Cutting the dication of benzocyclooctatetraene into fragments: lower bounds in the Hubbard model

The neutral parent is C₁₂H₁₀, with the SMILES C1=CC=Cc2ccccc2C=C1. Its 12 carbons, numbered in that order, have one π orbital each, and the 13 bonds are 1–2–…–12, 1–12 and 5–10. The Hamiltonian is H = −t Σ hᵢⱼ + U Σ nᵢ↑nᵢ↓, where hᵢⱼ = Σσ (c†ᵢσ cⱼσ + h.c.) hops along a bond. Here t = 1 and U = 4, so energies are in units of t.

We bound E₀, the lowest energy of this finite lattice model with 10 π electrons, using interacting pieces of at most six atoms.

Bounds are rounded outwards (lower ones down, upper ones up), unless marked “about”. Gaps and percentages come from the printed numbers.

From above, the best determinant found, which breaks spin symmetry with |n↑ − n↓| up to 0.73, gives −7.699 and a Lanczos vector of spin 0 over 627,264 determinants gives E₀ ≤ −9.646, with a hopping energy of −13.2. For a lower bound, put xᵢ = nᵢ − 1 and qᵢ = xᵢ²/2. Since Σxᵢ = −2, the on-site terms equal 4Σqᵢ − 4, and any multiple μ(Σxᵢ + 2) can be subtracted. If H is cut into pieces, E₀ is at least the sum of their lowest eigenvalues, each taken over all electron numbers N and spins S (Anderson's bound).

Start with the stars (an atom and its neighbours). Each term is shared equally among those of the 12 pieces that contain it. Here μ = −1.2, which leaves a constant of −1.6. Like pieces share a row.

piece | how many | N, S | energy ≥
−0.5(h₁₂ + h₂₃) + (4/3)(q₁ + q₂ + q₃) + 0.4(x₁ + x₂ + x₃) | 6 | 2, 0 | −0.817
−0.5(h₃₄ + h₄₅) + (4/3)(q₃ + q₄) + q₅ + 0.4(x₃ + x₄) + 0.3x₅ | 4 | 2, 0 | −0.853
−0.5(h₄₅ + h₅₆ + h₅,₁₀) + (4/3)(q₄ + q₆) + q₅ + q₁₀ + 0.4(x₄ + x₆) + 0.3(x₅ + x₁₀) | 2 | 3, 1/2 | −1.118

So E₀ ≥ −1.6 − 6×0.817 − 4×0.853 − 2×1.118 = −12.150. The pieces' ground states disagree: ⟨h₄₅⟩ is 0.96 in {4, 5, 6, 10} but 1.30 in {3, 4, 5} (the symmetry-averaged trial state has 1.03), and ⟨q₄⟩ is 0.123 in {4, 5, 6, 10} but 0.225 in {2, 3, 4} (the trial state has 0.168). Moving a little of a term to the piece where it contributes the higher energy raises the sum.

The next table tunes the shares, then adds a free-electron piece that spans the whole graph (its minimum is −Σ|one-electron levels|), and then lets overlapping pieces trade terms Sᵢ·Sⱼ, xᵢxⱼ and longer hops that cancel in the sum. Each entry has its own tuned μ. A linking piece is a bond that those rings miss, with its neighbours if that makes at most six.

pieces | how many | atoms in each | equal | tuned | free piece | trades | gap/hopping energy | seconds
bonds | 13 | 2 | −15.79 | −15.69 | −13.41 | −13.41 | 29% | 0.8
stars | 12 | 3–4 | −12.06 | −11.53 | −11.53 | −11.13 | 11% | 1.1
connected triples | 16 | 3 | −12.69 | −12.28 | −11.98 | −11.38 | 13% | 1.3
hexagons with linking pieces | 8 | 4–6 | −11.22 | −10.48 | −10.48 | −10.34 | 5.3% | 4.1
connected sets of four | 22 | 4 | −12.17 | −10.91 | −10.91 | −10.76 | 8.4% | 4.0
bonds with all their neighbours | 13 | 4–6 | −11.67 | −10.73 | −10.73 | −10.57 | 7.0% | 8.0

For the hexagons with linking pieces, the three steps remove 47%, 0% and 9% of the equal shares' gap. Without the free piece, the tuned bonds do worse than simply dropping U, which gives about −15.43.

Here is a whole certificate on the hexagons with linking pieces, with the shares from the column “tuned” rounded. Here μ = −1.35, which leaves a constant of −1.3. Copies are images under the symmetry (1↔2, 3↔12, 4↔11, 5↔10, 6↔9, 7↔8). A piece's slack is its mean in the symmetry-averaged trial state less its bound.

piece | copies | N, S | energy ≥ | slack
−0.25(h₁₂ + h₃₄) − 0.45h₂₃ + 0.4(q₁ + q₄) + 1.5q₂ + 1.55q₃ + 0.15x₁ + 0.5x₂ + 0.45x₃ + 0.1x₄ | 2 | 4, 0 | −0.683 | 0.073
−0.5h₁₂ − 0.3(h₁,₁₂ + h₂₃) + 1.65(q₁ + q₂) + 0.45(q₃ + q₁₂) + 0.55(x₁ + x₂) + 0.15(x₃ + x₁₂) | 1 | 3, 1/2 | −0.831 | 0.079
−0.25(h₁,₁₂ + h₁₀,₁₁) − 0.45h₁₁,₁₂ + 0.45q₁ + 0.3q₁₀ + 1.45(q₁₁ + q₁₂) + 0.15x₁ + 0.1x₁₀ + 0.45x₁₁ + 0.5x₁₂ | 2 | 3, 1/2 | −0.715 | 0.084
−0.3h₃₄ − 0.75h₄₅ − 0.4h₅₆ − 0.25h₅,₁₀ + 0.55q₃ + 2.15q₄ + 2.5q₅ + 0.5q₆ + 0.1q₁₀ + 0.25x₃ + 0.8(x₄ + x₅) + 0.1x₆ | 2 | 4, 1 | −1.206 | 0.167
−0.6(h₅₆ + h₉,₁₀) − 0.5h₅,₁₀ − (h₆₇ + h₇₈ + h₈₉) + 1.1(q₅ + q₁₀) + 3.5(q₆ + q₉) + 4(q₇ + q₈) + 0.45(x₅ + x₁₀) + 1.25(x₆ + x₉) + 1.35(x₇ + x₈) | 1 | 6, 0 | −3.192 | 0.160

So E₀ ≥ −1.3 − 2×0.683 − 0.831 − 2×0.715 − 2×1.206 − 3.192 = −10.531. The slacks of all copies add up to 0.887, which is this certificate's gap up to rounding, and 38% of that lies in the piece on {3, 4, 5, 6, 10} and its image. The best entry in the table of all the cuts gives −10.34 ≤ E₀ ≤ −9.646.